The total spin of the ground state of a Heisenberg magnet on a square

Site i has spin sᵢ and spin vector Sᵢ (ħ = 1). How large can the total spin of a ground state be, and how much does a larger spin cost?
  (a) H = S₁·S₂ + S₁·S₄ + S₂·S₃ + S₃·S₄, with all spins 1
  (b) H = S₁·S₂ + S₁·S₄ + S₂·S₃ + S₃·S₄, with all spins 3/2
  (c) H = S₁·S₂ + 2S₁·S₄ + 2S₂·S₃ + S₃·S₄, with all spins 3/2
  (d) H = 2S₁·S₂ + 3S₁·S₄ + 2S₂·S₃ + 3S₃·S₄, with all spins 3/2

(a) First take the state with
  S₁ + S₃ (spin 2) and S₂ + S₄ (spin 2) coupled to spin 0, with scalar product −6
In a group of sites at its largest spin p, Sᵢ acts as sᵢ/p times the group's spin, and an inner bond gives sᵢsⱼ. This gives ⟨H⟩ = −3/2 − 3/2 − 3/2 − 3/2 = −6.

Two groups of sites whose spins add up to p and q have, at total spin S, a scalar product of at least [S(S+1) − p(p+1) − q(q+1)]/2. When a block's field μ equals one of its allowed values of S, S(S+1)/2 − μS is least there. A multiplet of spin 1 or more has a member with Σᵢ Sᵢᶻ ≥ 1. On it, write H as the sum of the left sides in
  (S₁ + S₃)·(S₂ + S₄) − (S₁ + S₂ + S₃ + S₄)ᶻ ≥ (2 − 2·6)/2 − 1 = −6
  Σᵢ Sᵢᶻ ≥ 1
The shared terms add up: −1 + 1 = 0 for S₁ᶻ, S₃ᶻ, S₂ᶻ, S₄ᶻ. So its energy is at least −5.

Every ground state therefore has spin 0, and reaching spin 1 costs at least −5 + 6 = 1. Numerically (uncertified) the two energies are −6.000 and −5.000, so that is all of the true cost.

(b) First take the state with
  S₂ + S₄ (spin 3) and S₁ + S₃ (spin 3) coupled to spin 0, with scalar product −12
This gives ⟨H⟩ = −3 − 3 − 3 − 3 = −12.

A multiplet of spin 1 or more has a member with Σᵢ Sᵢᶻ ≥ 1. On it, write H as the sum of the left sides in
  (S₁ + S₃)·(S₂ + S₄) − (S₁ + S₂ + S₃ + S₄)ᶻ ≥ (2 − 2·12)/2 − 1 = −12
  Σᵢ Sᵢᶻ ≥ 1
Here −1 + 1 = 0 for S₁ᶻ, S₃ᶻ, S₂ᶻ, S₄ᶻ. So its energy is at least −11.

Every ground state therefore has spin 0, and reaching spin 1 costs at least −11 + 12 = 1. Numerically the two energies are −12.000 and −11.000, so that is all of the true cost.

(c) First take the state with
  S₂ + S₄ (spin 3) and S₁ + S₃ (spin 3) coupled to spin 0, with scalar product −12
This gives ⟨H⟩ = −3 + 2·(−3) + 2·(−3) − 3 = −18.

A multiplet of spin 1 or more has a member with Σᵢ Sᵢᶻ ≥ 1. On it, write H as the sum of the left sides in
  S₁·S₄ − (S₁ + S₄)ᶻ ≥ (2 − 2·(15/4))/2 − 1 = −15/4
  S₂·S₃ − (S₂ + S₃)ᶻ ≥ −15/4
  (S₁ + S₃)·(S₂ + S₄) − (S₁ + S₂ + S₃ + S₄)ᶻ ≥ −12
  2Σᵢ Sᵢᶻ ≥ 2
Here 1 + 1 = 2 for S₁·S₄, S₂·S₃; −1 − 1 + 2 = 0 for S₁ᶻ, S₄ᶻ, S₂ᶻ, S₃ᶻ. So its energy is at least −35/2 = −17.5.

Every ground state therefore has spin 0, and reaching spin 1 costs at least −35/2 + 18 = 1/2 = 0.5. Numerically the two energies are −18.362 and −16.817, so that is 32% of the true cost.

(d) First take the state with
  S₂ + S₄ (spin 3) and S₁ + S₃ (spin 3) coupled to spin 0, with scalar product −12
This gives ⟨H⟩ = 2·(−3) + 3·(−3) + 2·(−3) + 3·(−3) = −30.

If the spins of two groups of sites add up to p ≥ q, the scalar product of their spin vectors is at least −q(p + 1). A multiplet of spin 1 or more has a member with Σᵢ Sᵢᶻ ≥ 1. On it, write H as the sum of the left sides in
  S₄·(S₁ + S₃) ≥ −(3/2)·4 = −6
  2[(S₁ + S₃)·(S₂ + S₄) − (S₁ + S₂ + S₃ + S₄)ᶻ] ≥ 2[(2 − 2·12)/2 − 1] = −24
  2Σᵢ Sᵢᶻ ≥ 2
Here 1 + 2 = 3 for S₁·S₄, S₃·S₄; −2 + 2 = 0 for S₁ᶻ, S₃ᶻ, S₂ᶻ, S₄ᶻ. So its energy is at least −28.

Every ground state therefore has spin 0, and reaching spin 1 costs at least −28 + 30 = 2. Numerically the two energies are −30.000 and −27.631, so that is 84% of the true cost.